Bounds on the lowest ²Σ⁺ and ⁴Σ⁺ levels of LiHeH₂⁴⁺ (line, R = 0.8 bohr)

Three electrons move in the continuum around fixed nuclei: He, H(1), Li and H(2) lie on a line in that order, with spacing R, where R = 0.8. In atomic units Ĥ = h₁ + h₂ + h₃ + 1/r₁₂ + 1/r₁₃ + 1/r₂₃, with h = −∇²/2 − 2/r_He − 1/r_H(1) − 3/r_Li − 1/r_H(2). Energies omit the nuclear repulsion, 2/0.8 + 2·3/0.8 + 1/1.6 + 6/1.6 + 2/2.4 ≈ 15.208. The point group is C∞v, of whose rotations about the z axis only multiples of 45° are used to sort the states. In each of the sectors ²Σ⁺ (totally symmetric) and ⁴Σ⁺, the levels are E₀ ≤ E₁ ≤ …, with each multiplet counted once. Enclose E₀.

Bounds are rounded outwards (lower ones and ρ down, upper ones up). Percentage gaps come from the printed numbers.

The simplest bound unites the centres. With the hydrogen-like g_A = −∇²/2 − 7/r_A, h = (2/7)g_He + (1/7)g_H(1) + (3/7)g_Li + (1/7)g_H(2), so dropping the repulsion and filling each g's shells gives at least −55.125 for doublets (1s² 2s) and −36.75 for quartets (1s 2s 2p). The states of h below −1.09 are counted by the eigenvalues above 1 of its Birman–Schwinger kernel. Expanding that in 2024 Sturmians, with a bound on the rest, shows that eigenvalue number 32 is at most 0.979, so there are only 31: 11×σ + 6×π + 3×δ + φ. Gaussian orbitals |i⟩ approximate those, and 3×σ + 2×π more allow for correlation. Bounds on their residuals prove h ≥ Σ eᵢ|i⟩⟨i| − 1.09(1 − P), where P projects on all 38. These are the main ones used below, with their radius about the centre of charge, their mean inverse distance from each kind of centre (which shows where they sit) and their e:

orbital | √⟨r²⟩ | ⟨1/r_He⟩ | ⟨1/r_H(1)⟩ | ⟨1/r_Li⟩ | ⟨1/r_H(2)⟩ | e
1σ | 0.693 | 0.67 | 1.35 | 2.99 | 1.19 | −8.268
2σ | 1.10 | 1.87 | 1.55 | 0.97 | 0.63 | −5.729
3σ | 1.42 | 0.93 | 0.98 | 1.07 | 1.35 | −3.935
1π | 1.26 | 0.66 | 0.93 | 1.01 | 0.73 | −3.786
4σ | 1.6 | 0.83 | 0.80 | 1.06 | 0.67 | −3.172
5σ | 2.1 | 0.70 | 0.84 | 0.63 | 0.60 | −2.598
1δ | 2.0 | 0.50 | 0.58 | 0.58 | 0.50 | −2.200
6σ | 2.8 | 0.54 | 0.53 | 0.51 | 0.52 | −1.899
1φ | 3.0 | 0.35 | 0.38 | 0.38 | 0.35 | −1.390

Without repulsion a configuration has its bare energy, the sum of its e. Bazley's projection restores part of the repulsion: by Cauchy–Schwarz, 1/r₁₂ is at least the operator that is (Q r₁₂ Q)⁻¹ on a set Q of orbital pairs and 0 elsewhere. One use of it is to split Ĥ into pairs, as half the sum of hᵢ + hⱼ + 2/rᵢⱼ. Each term is then above −12.547 (³Σ⁺) as a triplet and −13.540 (¹Σ⁺) as a singlet. That gives (3/4)(−12.547 − 13.540) ≥ −19.566 for doublets, which have on average 3/2 pairs of each kind, and (3/2)(−12.547) ≥ −18.821 for quartets, whose three pairs are all triplets. With the three projected repulsions kept together, a state with an electron outside P is only known to lie above the other two electrons' bound plus that electron's −1.09. That is a ceiling on the bounds, at −14.940 − 1.09 = −16.030 for doublets and −13.254 − 1.09 = −14.344 for quartets. With all pairs in Q, the sectors with the lowest bounds are:

sector | lowest configuration | bare | configurations | E₀ ≥
²Σ⁺ | (1σ)² 2σ | −8.268 − 8.268 − 5.729 = −22.265 | 2189 | −19.125
²Π | (1σ)² 1π | −8.268 − 8.268 − 3.786 = −20.322 | 3086 | −17.152
²Δ | (1σ)² 1δ | −8.268 − 8.268 − 2.200 = −18.736 | 2243 | −16.145
²Φ | (1σ)² 1φ | −8.268 − 8.268 − 1.390 = −17.926 | 1483 | ceiling
⁴Σ⁺ | 1σ 2σ 3σ | −8.268 − 5.729 − 3.935 = −17.932 | 906 | −15.807
⁴Π | 1σ 2σ 1π | −8.268 − 5.729 − 3.786 = −17.783 | 1444 | −15.596
⁴Δ | 1σ 2σ 1δ | −8.268 − 5.729 − 2.200 = −16.197 | 1030 | −14.488
⁴Σ⁻ | 1σ (1π)² | −8.268 − 3.786 − 3.786 = −15.840 | 710 | ceiling
⁴Φ | 1σ 2σ 1φ | −8.268 − 5.729 − 1.390 = −15.387 | 674 | ceiling

The next bare energies in ²Σ⁺ are (1σ)² 3σ at −20.471, 1σ (2σ)² at −19.726 and (1σ)² 4σ at −19.708. The next bare energies in ⁴Σ⁺ are 1σ 2σ 4σ at −17.169, 1σ 2σ 5σ at −16.595 and 1σ 2σ 6σ at −15.896. With Q limited to pairs of the lowest orbitals (58 s in all), the ceiling and the first two levels' bounds are:

orbitals | ²Σ⁺ ceiling | E₀ ≥ | E₁ ≥ | ⁴Σ⁺ ceiling | E₀ ≥ | E₁ ≥
2 | −16.221 | −19.420 | −19.067 | −14.405 | −17.251 | −16.488
3 | −16.200 | −19.372 | −18.283 | −14.378 | −16.461 | −15.955
5 | −16.191 | −19.363 | −18.274 | −14.378 | −16.461 | −15.955
8 | −16.153 | −19.305 | −17.662 | −14.371 | −15.929 | −15.880
13 | −16.146 | −19.278 | −17.444 | −14.362 | −15.895 | −15.250
18 | −16.133 | −19.260 | −17.404 | −14.358 | −15.867 | −15.222
31 | −16.126 | −19.247 | −17.387 | −14.355 | −15.854 | −15.215
34 | −16.103 | −19.212 | −17.357 | −14.353 | −15.843 | −15.191
38 | −16.030 | −19.125 | −17.257 | −14.344 | −15.807 | −15.170

For a normalized ψ of K symmetrized correlated Gaussians, λ = ⟨Ĥ⟩ is an upper bound and r = (Ĥ − λ)ψ is the residual. If λ < ρ ≤ E₁, then (Ĥ − E₀)(Ĥ − ρ) ≥ 0, which gives Temple's E₀ ≥ λ − ‖r‖²/(ρ − λ). Even with half its kinetic energy, h is certified to stay above −13.8. So with T the electrons' kinetic energy and any s > 0, Ĥ + c ≥ (T + s)/2 for c = 41.4 + s/2. Dividing the product by Ĥ + c discounts the residual's short wavelengths, and gives the weighted bound E₀ ≥ λ − μ(ρ + c)/(ρ − λ) for a certified μ ≥ 2⟨r|(T + s)⁻¹|r⟩. Both norms are rounded up far enough to cover the rounding of λ.

²Σ⁺ has ρ = −17.257, s = 10 and c = 46.4:

K | λ | ‖r‖² | μ | Temple's bound | weighted bound | seconds
4 | −18.482 | 46.9 | 0.670 | −56.8 | −34.422 | 0.4
8 | −18.724 | 33.2 | 0.310 | −41.4 | −24.883 | 0.9
16 | −18.874 | 21.3 | 0.122 | −32.1 | −21.073 | 1.9
32 | −18.924 | 13.2 | 0.0488 | −26.85 | −19.778 | 4.8
64 | −18.943 | 8.16 | 0.0131 | −23.79 | −19.170 | 18
128 | −18.9477 | 3.99 | 0.00348 | −21.31 | −19.0077 | 61
256 | −18.9489 | 2.02 | 0.000762 | −20.15 | −18.9621 | 240

In the last row ρ − λ = 1.6919, so the weighted bound subtracts 0.000762·29.143/1.6919 ≤ 0.0132.

⁴Σ⁺ has ρ = −15.17, s = 10 and c = 46.4:

K | λ | ‖r‖² | μ | Temple's bound | weighted bound | seconds
4 | −15.297 | 31.3 | 0.514 | −261.8 | −141.693 | 0.4
8 | −15.524 | 23.1 | 0.269 | −80.8 | −39.256 | 0.8
16 | −15.660 | 18.4 | 0.125 | −53.3 | −23.627 | 1.9
32 | −15.716 | 13.8 | 0.0598 | −41.0 | −19.137 | 4.9
64 | −15.742 | 7.71 | 0.0176 | −29.3 | −16.703 | 18
128 | −15.749 | 4.35 | 0.00486 | −23.27 | −16.012 | 59
256 | −15.7512 | 2.25 | 0.00108 | −19.63 | −15.8093 | 230

In the last row ρ − λ = 0.5812, so the weighted bound subtracts 0.00108·31.23/0.5812 ≤ 0.0581.

Here are the lower bounds together. In brackets is each one's gap to the best upper bound, relative to the ionization energy (the ion's ground energy, from a separate trial function, less this level's upper bound: −14.811 + 18.948 = 4.137 for ²Σ⁺) and the mean electron repulsion (2.057 for ⁴Σ⁺).

method | ²Σ⁺ | ⁴Σ⁺
united centres | −55.125 (874%) | −36.75 (1021%)
bare | −22.265 (80%) | −17.932 (106%)
pairs | −19.566 (15%) | −18.821 (149%)
Bazley, 38 orbitals | −19.125 (4.3%) | −15.807 (2.7%)
Temple | −20.15 (29%) | −19.63 (189%)
weighted | −18.9621 (0.32%) | −15.8093 (2.8%)
E₀ ∈ | [−18.9621, −18.9489] | [−15.807, −15.7512]

⁴Σ⁺ − ²Σ⁺ is in [3.1419, 3.2109], and the first row whose bound on ⁴Σ⁺ proves that order is "bare". Adding at least 15.208 for the centres puts ²Σ⁺ above −3.755, at least 5.467 above separated ground-state Li⁺ + He⁺ + H⁺ + H⁺ (at most −(3 − 5/16)² − 2 ≤ −9.222, by a screened 1s² trial function). Adding at least 15.208 for the centres puts ⁴Σ⁺ above −0.599, at least 6.401 above separated ground-state Li²⁺ + He⁺ + H + H⁺ (−9/2 − 2 − 1/2 = −7). The lowest doublet is ²Σ⁺, as the same methods give ²Π ≥ −17.152, ²Δ ≥ −16.145 and at least −16.030 in every other sector. The lowest quartet is ⁴Σ⁺, as the same methods give ⁴Π ≥ −15.596, ⁴Δ ≥ −14.488 and at least −14.344 in every other sector. The last trial functions have these means, which are not bounds (Σ runs over the electrons or their pairs, and equivalent centres are averaged):

state | kinetic energy | r₁₂ | Σ1/rᵢⱼ | Σ1/r_He | Σ1/r_H(1) | Σ1/r_Li | Σ1/r_H(2)
²Σ⁺ | 10.543 | 1.34 | 3.079 | 3.389 | 3.978 | 6.287 | 2.954
⁴Σ⁺ | 9.957 | 1.78 | 2.057 | 3.333 | 3.580 | 4.803 | 3.109